Casimir bounds for Mn₆ as an octahedron

All 6 sites are Mn²⁺ (s = 5/2). H = Σ J Sᵢ·Sⱼ over 12 bonds (model values, cm⁻¹):
J = 6 on 1–4, 1–5, 2–3, 2–6, 3–6, 4–5
J = 3 on 1–2, 1–3, 2–5, 3–4, 4–6, 5–6
Bound E₀, the lowest of its 46,656 energies, by splitting H into solvable pieces.

Bounds are rounded outwards (lower ones down, upper ones up). Gaps, the slack and its shares come from the printed numbers.

If H is a sum of pieces, E₀ is at least the sum of their lowest eigenvalues. S(A) sums the spins on the sites A, so S(A)² = Σ s(s+1) + 2Σ Sᵢ·Sⱼ. Two such spins of sizes a and b, coupled to c (written a ⊗ b → c), have S(A)·S(B) = [c(c+1) − a(a+1) − b(b+1)]/2. Images are under the 12 symmetries generated by (2 3)(4 5) and (1 2 5 6 4 3).

Minimizing each bond, E₀ ≥ −6×3×(5/2)×(5/2 + 1) − 6×6×(5/2)×(5/2 + 1) = −472.5. That would need S₁·S(2,3,4,5) = −4×8.75 = −35, below its minimum −27.5.

A star is a site with some of its neighbours. A linear program shares the couplings among stars:
  1.5 S₁·S(2,4,5) ≥ −1.5×(5/2)×(15/2 + 1) = −31.875 [12 images]
Pairs in several pieces get their full J: 2×1.5 = 3 on 1–2; 4×1.5 = 6 on 1–4 (and pairs equivalent by symmetry). So E₀ ≥ −12×31.875 = −382.5. No weights do better: ⟨Sᵢ·Sⱼ⟩ = −6.25 on 1–2, 1–3, 2–5, 3–4, 4–6, 5–6; −7.5 on 1–4, 1–5, 2–3, 2–6, 3–6, 4–5 obeys all such inequalities at this energy. But it makes S(1,4,5)² = 26.25 + 2×(−3×7.5) = −18.75, below its minimum 0.75.

Adding triangles:
  0.75 S(1,2,3)² ≥ 0.75×(1/2)×(3/2) = 0.5625; likewise S(1,2,5)², S(1,3,4)², S(2,5,6)², S(3,4,6)² and S(4,5,6)²
  2.25 S(1,4,5)² ≥ 2.25×(1/2)×(3/2) = 1.6875; likewise S(2,3,6)²
Pairs in several pieces get their full J: 2×1.5 = 3 on 1–2; 4.5 + 1.5 = 6 on 1–4 (and pairs equivalent by symmetry). Subtract the squares' s(s+1) terms, 27×8.75 = 236.25. So E₀ ≥ 6×0.5625 + 2×1.6875 − 236.25 = −229.5. Bicliques such as S(1,6)·S(2,3,4,5) gain nothing.

S(A)², S(B)² and S(A)·S(B) commute, so mixed pieces are solvable too, bonded or not:
  1.5 S(1,4)·S(3,5) + 1.5 S(1,4)² is least at 3 ⊗ 5 → 2: 1.5×(−18) + 1.5×12 = −9 [6 images]
Pairs in several pieces get their full J: 2×1.5 = 3 on 1–2; 3 + 2×1.5 = 6 on 1–4 (and pairs equivalent by symmetry). Subtract the squares' s(s+1) terms, 18×8.75 = 157.5. So E₀ ≥ −6×9 − 157.5 = −211.5.

Any state's mean energy bounds E₀ from above. A collinear state with 2, 4 down frustrates 1–3, 1–5, 3–6, 5–6 and gives −4×37.5 − 4×18.75 + 2×18.75 + 2×37.5 = −112.5. In a coupled state Sᵢ acts as gᵢS(A) (projection theorem), with g = 1 at first. Joining A to B adds the energy K times the product S(A)·S(B), where K = Σ J gᵢgⱼ over the bonds between them:
  Align S(1,6) to 5: g = 1/2.
  Align S(2,4) to 5: g = 1/2.
  Align S(3,5) to 5: g = 1/2.
  S(2,4) with S(3,5), 5 ⊗ 5 → 5: product (30 − 30 − 30)/2 = −15, K = 2×6×(1/2)×(1/2) + 2×3×(1/2)×(1/2) = 4.5, energy −67.5; g scales by 1/2 and 1/2.
  S(1,6) with S(2,3,4,5), 5 ⊗ 5 → 0: product (0 − 30 − 30)/2 = −30, K = 4×3×(1/4)×(1/2) + 4×6×(1/4)×(1/2) = 4.5, energy −135.
So E₀ ≤ −67.5 − 135 = −202.5, with S = 0.

method | certified E₀ | relative gap to −204.70
12 bonds | ≥ −472.50 | 131%
+ 66 stars | ≥ −382.50 | 87%
+ 8 triangles | ≥ −229.50 | 12%
+ 30 bicliques | ≥ −229.50 | 12%
6 pieces as above | ≥ −211.50 | 3.3%
SDP, ⟨O†O⟩ ≥ 0 for O linear in the spins (3 moments, <0.1 s) | ≥ −236.26 | 15%
SDP, O quadratic (20 moments, <0.1 s) | ≥ −205.67 | 0.47%
collinear | ≤ −112.50 | 45%
coupled | ≤ −202.50 | 1.1%
diagonalization (blocks ≤ 609, 0.7 s) | −204.71 to −204.70 | 0

Uncertified ⟨Sᵢ·Sⱼ⟩, averaged over images, in the ground state (coupled state in brackets): −3.46 (−3.75) on 1–2, −3.96 (−3.75) on 1–4. The last split's slack, −204.7 + 211.5 = 6.8, divides among its pieces by how far their means in that state (from unrounded correlations) exceed their minima:
piece | mean | minimum | share with images
1.5 S(1,4)·S(3,5) + 1.5 S(1,4)² | −7.867 | −9 | 100%

Diagonalization finds S = 0 for the ground state. It puts other total spins, led by 1, above −200.21, so at least 4.49 cm⁻¹ higher.